The monomer–dimer gas on the checkerboard lattice with two types of bond

The infinite checkerboard lattice has sites A and B in each cell (r₁,r₂). With a bare letter meaning cell 0, the bonds of type 1 are the translates of A–A(1,0), A–B(1,0), A–B(0,−1) and B–B(0,1); those of type 2 are the translates of A–B and A–B(1,−1). Dimers cover bonds, no two sharing a site, with activity z on type 1 and 2z on type 2, where z = 1. Bound the pressure p = lim (ln Z)/N per site.

Bounds are rounded outwards (lower ones down, upper ones up). Gaps and percentages come from the printed numbers.

By Heilmann–Lieb the matching polynomial's roots are real, with squares x ≤ 4×7 = 28, as a path continues along bonds of total weight at most 7. So p is the mean of g(x) = ½ ln(1 + x), whose derivatives alternate in sign. By Godsil, ⟨xᵏ⟩ counts closed walks of length 2k on the tree of self-avoiding paths, each outward step weighted by its activity over z.

From any site, the paths of 1, 2, … steps weigh 8, 52, 316, 1880, 11088, and the closed walks of 2, 4, … steps 8, 8² + 4×7 + 2×2×6 = 116, 8³ + 2×8×52 + 4×7² + 2×2×6² + 316 = 2000, then 37464 and 736808.
With four rings of 3 bonds per cell, of total weight 8, the mean first departs from that on the tree of all non-reversing paths at k = 3: 2024 − 6×8/2 = 2000.

For k = 0, 1, …, the moments mₖ = ⟨xᵏ⟩ begin 1, 8, 116, 2000, 37464, 736808, 14962760, 310819664. The means of (28 − x)xᵏ begin 20, 108, 1248, 18536, 312184, 5667864.

A Gauss, Radau or Lobatto rule replaces the spectrum by a few weighted nodes with the same moments up to order K, fixing none, one or both ends of x's range as nodes. The others are the roots of a polynomial that is orthogonal under the weight which vanishes at those ends. The rule integrates a Hermite interpolant of g, whose remainder has one sign, so rules with a node at 0 give lower bounds and the others upper bounds.
K = 1: Lobatto gives (5/7) g(0) + (2/7) g(28), so p ≥ 0.481.
   Gauss gives g(8), so p ≤ 1.099.
K = 2: Radau gives (13/29) g(0) + (16/29) g(29/2), so p ≥ 0.756.
   Radau gives (100/113) g(27/5) + (13/113) g(28) ≈ 0.8214 + 0.1937, so p ≤ 1.016.
K = 3: Lobatto gives (277/728) g(0) + 0.5683 g(104/9) + (53/1036) g(28) ≈ 0 + 0.719 + 0.086, so p ≥ 0.805.
   Gauss, from the roots of 13x² − 268x + 636, gives 0.6524 g(2.736) + 0.3476 g(17.88) ≈ 0.430 + 0.511, so p ≤ 0.941.
K = 4: Radau, from the roots of 159x² − 4232x + 21614, gives 0.2869 g(0) + 0.4726 g(6.892) + 0.2405 g(19.72) ≈ 0 + 0.488 + 0.364, so p ≥ 0.852.
   Radau, from the roots of 831x² − 14746x + 27774, gives 0.58626 g(2.142) + 0.39046 g(15.603) + 0.023282 g(28) ≈ 0.336 + 0.549 + 0.039, so p ≤ 0.924.
K = 5: Lobatto, from the roots of 13887x² − 330717x + 1438198, gives 0.2577 g(0) + 0.4475 g(5.725) + 0.2841 g(18.09) + 0.01068 g(28) ≈ 0 + 0.426 + 0.419 + 0.018, so p ≥ 0.863.
   Gauss, from the roots of 443x³ − 14467x² + 115386x − 130916, gives 0.4713 g(1.355) + 0.3524 g(10.46) + 0.1763 g(20.84) ≈ 0.202 + 0.430 + 0.272, so p ≤ 0.904.
K = 6: Radau, from the roots of 229103x³ − 8831785x² + 95605250x − 251219224, gives 0.20961 g(0) + 0.38046 g(3.876) + 0.27416 g(13.14) + 0.13577 g(21.54) ≈ 0 + 0.301 + 0.363 + 0.211, so p ≥ 0.875.
   Radau, from the roots of 2594375x³ − 77668573x² + 550542518x − 530877392, gives 0.4345 g(1.141) + 0.3468 g(9.111) + 0.21386 g(19.686) + 0.004812 g(28) ≈ 0.1654 + 0.4012 + 0.3239 + 0.0081, so p ≤ 0.899.

Gaps are relative to the last row's midpoint, p ≈ 0.886, and K = 9 is skipped.
K | p ≥ | p ≤ | gap/p
6 | 0.875 | 0.899 | 2.7%
7 | 0.878 | 0.893 | 1.7%
8 | 0.8828 | 0.8908 | 0.90%
10 | 0.8851 | 0.8881 | 0.34%
11 | 0.8854 | 0.8873 | 0.21%
These rules and 11 exact moments took 1 s. The Mayer series begins 4 − 29 + 1000/3 − 4683 ≈ −4375, with growing terms. At K = 8, knowing only x ≤ 56 gives p ≤ 0.8917, and having no ceiling p ≤ 0.8924, which multiply the gap by 1.1 and 1.2.

The covered share of the sites is ρ = ⟨zx/(1 + zx)⟩. Its derivatives in x alternate too, and the rules without the top node are Padé approximants. These are the first few.
ρ ≤ 8z/(1 + 8z) ≤ 0.8889
ρ ≥ 16z/(2 + 29z) ≥ 0.5161
ρ ≤ (104z + 636z²)/(13 + 268z + 636z²) ≤ 0.8070
ρ ≥ (1272z + 15412z²)/(159 + 4232z + 21614z²) ≥ 0.6415
ρ ≤ (3544z + 64348z² + 130916z³)/(443 + 14467z + 115386z² + 130916z³) ≤ 0.7611
K = 11 gives 0.7142 ≤ ρ ≤ 0.7229. The Bethe approximation, which ignores rings, gives p ≈ 0.8895, and that lies 0.25% of p above the upper bound.